Bounds on ground-state correlations in the attractive Hubbard model on a chain with four-rings and four sites per cell at n = 1

Spin-½ electrons move on an infinite one-dimensional lattice with sites A, B, C and D in each cell. Each cell's bonds, with the far end's cell offset in brackets, are of four types:
  α: A–D, C–D
  β: B–D
  γ: A–B(1), B–C(1)
  δ: B–B(1)
Coordination numbers are 2 for A and C, 5 for B, and 3 for D.

  H = −Σ_bonds t T_ij + Σ_sites (U/2) q_i²,

with T_ij = Σ_σ (c†_iσ c_jσ + h.c.) and q_i = n_i − 1. Here t = 1 and U = −6. There is n = 1 electron per site, and e is the ground-state energy per site. What can be proved about ⟨q(D0)²⟩ and ⟨T(B0,B1)⟩ and about other local means, in any ground state averaged over the translations and point symmetries of H? Sites are named by position, so B1 is site B of cell 1.

Bounds and proved ranges are rounded outwards (lower ends down, upper ends up). Percentages and ratios come from the printed numbers.

Averaging also over spin rotations and the particle–hole symmetry changes none of the means bounded here. The state's expectation values (moments) have the given density, and obey four more kinds of constraint. Minimizing and maximizing a mean over all symmetric moments that do so is a semidefinite program, whose dual certifies the range.

Positivity: ⟨O†O⟩ ≥ 0 for every O on one bond, and for all linear combinations of the following. Operators are taken from windows: those of radius 0 to 2, counted in bonds, around the sites A0 D0 hold 2, 5 and 11 sites. The largest supplies c_i; b_i. That of radius 1 supplies S_i; {n_i, n_i²}; c_i c_i; c†_i c_j; c_i c_j; q_i c_j; S_i c_j; c†_i c_j c_j; S_i S_j; S_i c_l. Here a pair i, j is a bond; l is two bonds from i; b_iσ = (2n_i,−σ − 1)c_iσ; S is the spin. Adjoints and all spin components are included. Positivity is also imposed for all O on the sites A0 B0 D0 B1. These involve 810 moments and give e ≥ −3.6172.

Energy: a ground state lies below every trial state. Uncorrelated sites, filled at random so as to minimize just the on-site terms, have energy −3. A Hartree–Fock state in a doubled cell (densities that differ by up to 1.81 on equivalent sites) gives e ≤ −3.4550. Matrix-product states of bond dimension 16, 40 and 100 give e ≤ −3.4932, −3.5201 and −3.5256. So the moments' energy is held below −3.5256.

Stationarity: ⟨[H, O]⟩ = 0 for every number-conserving O. A search among O of low degree gave 25 independent equations with no new moments, raising the bound to −3.6075. Of six simple examples, the three most violated without stationarity follow. We write P_ij = c†_i↑ c†_i↓ c_j↓ c_j↑ + h.c., X_ij = Σ_σ (c†_iσ c_jσ + h.c.)(n_i,−σ − ½), Y_ij = Σ_σ (c†_iσ c_jσ + h.c.)(n_i,−σ − n_j,−σ)², S_ij = ½ c†_i σ c_j + h.c. (σ being the Pauli matrices) and R_kij = c†_k↑ c†_k↓ (c_i↓ c_j↑ + c_j↓ c_i↑) + h.c.
O = Σ_σ (n_i,−σ − ½) c†_iσ c_jσ − h.c., with i = D0, j = A0, gives after merging equivalent terms
  −1 + 2⟨q(D0)²⟩ − ⟨q(A0) q(D0)⟩ + 4⟨S(A0)·S(D0)⟩ + 2⟨P(A0,D0)⟩ − 3⟨Y(A0,D0)⟩ + ⟨X(D0,B1)⟩ − 0.5⟨q(D0) T(A0,B0)⟩ + 2⟨S(D0)·S(A0,B0)⟩ + ⟨R(D0,A0,B0)⟩ − 0.5⟨q(D0) T(A0,C0)⟩ + 2⟨S(D0)·S(A0,C0)⟩ + ⟨R(D0,A0,C0)⟩ = 0.
From the best trial state's unrounded means these terms are about −1.000, 1.720, 0.512, −0.145, 0.913, −1.976, −0.049, 0.023, −0.113, 0.063, 0.065, −0.148 and 0.141, with sum 0.006. Without stationarity, the moments found at the lowest and highest ⟨q(D0)²⟩ make it −1.48 and 1.75.
O = Σ_σ (n_i,−σ − ½) c†_iσ c_jσ − h.c., with i = A0, j = D0, gives after merging equivalent terms
  −1 + 2⟨q(A0)²⟩ + ⟨X(A0,B0)⟩ + ⟨X(A0,C0)⟩ − ⟨q(A0) q(D0)⟩ + 4⟨S(A0)·S(D0)⟩ + 2⟨P(A0,D0)⟩ − 3⟨Y(A0,D0)⟩ − 0.5⟨q(A0) T(D0,B1)⟩ + 2⟨S(A0)·S(D0,B1)⟩ + ⟨R(A0,D0,B1)⟩ = 0.
From the best trial state's unrounded means these terms are about −1.0000, 1.7837, −0.0445, −0.0357, 0.5123, −0.1455, 0.9135, −1.9759, 0.0394, −0.1387 and 0.0975, with sum 0.0061. Without stationarity, the moments found at the lowest and highest ⟨q(D0)²⟩ make it −0.87 and 1.44.
O = Σ_σ (n_i,−σ − ½) c†_iσ c_jσ − h.c., with i = D0, j = B0, gives after merging equivalent terms
  −1 + 2⟨q(D0)²⟩ − ⟨q(B0) q(D0)⟩ + 4⟨S(B0)·S(D0)⟩ + 2⟨P(B0,D0)⟩ − 3⟨Y(B0,D0)⟩ + 2⟨X(D0,B1)⟩ + 2⟨X(D0,C1)⟩ − ⟨q(D0) T(A0,B0)⟩ + 4⟨S(D0)·S(A0,B0)⟩ + 2⟨R(D0,A0,B0)⟩ = 0.
From the best trial state's unrounded means these terms are about −1.00, 1.72, 0.29, −0.08, 0.46, −1.19, −0.10, −0.05, 0.05, −0.23 and 0.13, which cancel to two decimals. Without stationarity, the moments found at the lowest and highest ⟨q(D0)²⟩ make it −1.26 and 1.26.

Stability: the state is a ground state of H − μN for some chemical potential μ, so ⟨O†[H − μN, O]⟩ ≥ 0. This is imposed for linear combinations of one-site operators from the window of radius 1. Particle–hole symmetry allows μ = 0, so they may add or remove particles. For Hermitian O it is the sum rule ⟨[O, [H, O]]⟩ ≥ 0:
  O = q(D0) gives 2⟨T(A0,D0)⟩ + ⟨T(B0,D0)⟩ ≥ 0.

The table has the proved ranges as constraints are added, and then as some are weakened again.
constraints | ⟨q(D0)²⟩ | ⟨T(B0,B1)⟩ | seconds
single bonds and energy | 0.066 to 1.000 | −2.000 to 2.000 | 0.1
positivity and energy | 0.644 to 0.969 | −0.141 to 1.138 | 4
+ stationarity | 0.727 to 0.916 | −0.051 to 1.058 | 4
+ stability | 0.738 to 0.916 | −0.051 to 1.058 | 4
all four, with the mean-field ceiling −3.4550 | 0.691 to 0.949 | −0.224 to 1.184 | 4
no energy ceiling | 0.653 to 1.000 | −0.408 to 1.276 | 4
no energy ceiling and no stability | 0.000 to 1.000 | −1.309 to 1.308 | 3
For ⟨q(D0)²⟩, stationarity narrows the range by 42%, and stability then narrows it by 5.8%. With no ceiling it is 1.9 times as wide, and there stability cuts 65% of the range. For ⟨T(B0,B1)⟩, stationarity narrows the range by 13%. With no ceiling it is 1.5 times as wide, and there stability cuts 36% of the range.

With all constraints, the proved ranges are these, beside uncertified values.
mean | bonds apart | proved range | best trial state | mean field
⟨q(D0)²⟩ | 0 | 0.738 to 0.916 | 0.860 | 0.869
⟨q(B0)²⟩ | 0 | 0.639 to 0.912 | 0.820 | 0.810
⟨q(A0)²⟩ | 0 | 0.801 to 0.933 | 0.892 | 0.907
⟨T(B0,B1)⟩ | 1 | −0.051 to 1.058 | 0.453 | 0.495
⟨T(A0,D0)⟩ | 1 | 0.402 to 0.996 | 0.729 | 0.595
⟨T(B0,D0)⟩ | 1 | −0.027 to 1.009 | 0.484 | 0.520
⟨T(A0,B1)⟩ | 1 | 0.306 to 1.038 | 0.657 | 0.567
⟨S(A0)·S(B1)⟩ | 1 | −0.074 to −0.007 | −0.031 | −0.030
⟨S(A0)·S(D0)⟩ | 1 | −0.065 to −0.016 | −0.036 | −0.033
⟨S(B0)·S(B1)⟩ | 1 | −0.123 to 0.034 | −0.017 | −0.023
⟨S(B0)·S(D0)⟩ | 1 | −0.079 to 0.022 | −0.020 | −0.025
⟨q(B0) q(B1)⟩ | 1 | −0.802 to 0.698 | −0.262 | −0.651
⟨q(A0) q(D0)⟩ | 1 | −0.839 to 0.312 | −0.512 | −0.819
⟨q(B0) q(D0)⟩ | 1 | −0.765 to 0.642 | −0.288 | −0.710
⟨q(A0) q(B1)⟩ | 1 | −0.794 to 0.363 | −0.432 | −0.751
⟨q(A0) q(B0)⟩ | 2 | −0.599 to 0.765 | 0.249 | 0.708

The sign of the spin correlation is antiferromagnetic for ⟨S(A0)·S(B1)⟩ and ⟨S(A0)·S(D0)⟩, and left open for ⟨S(B0)·S(B1)⟩ and ⟨S(B0)·S(D0)⟩. The ranges exclude none of the mean-field values. The energy itself is known to 16% of the 0.5256 gained over the uncorrelated sites: −3.6075 ≤ e ≤ −3.5256.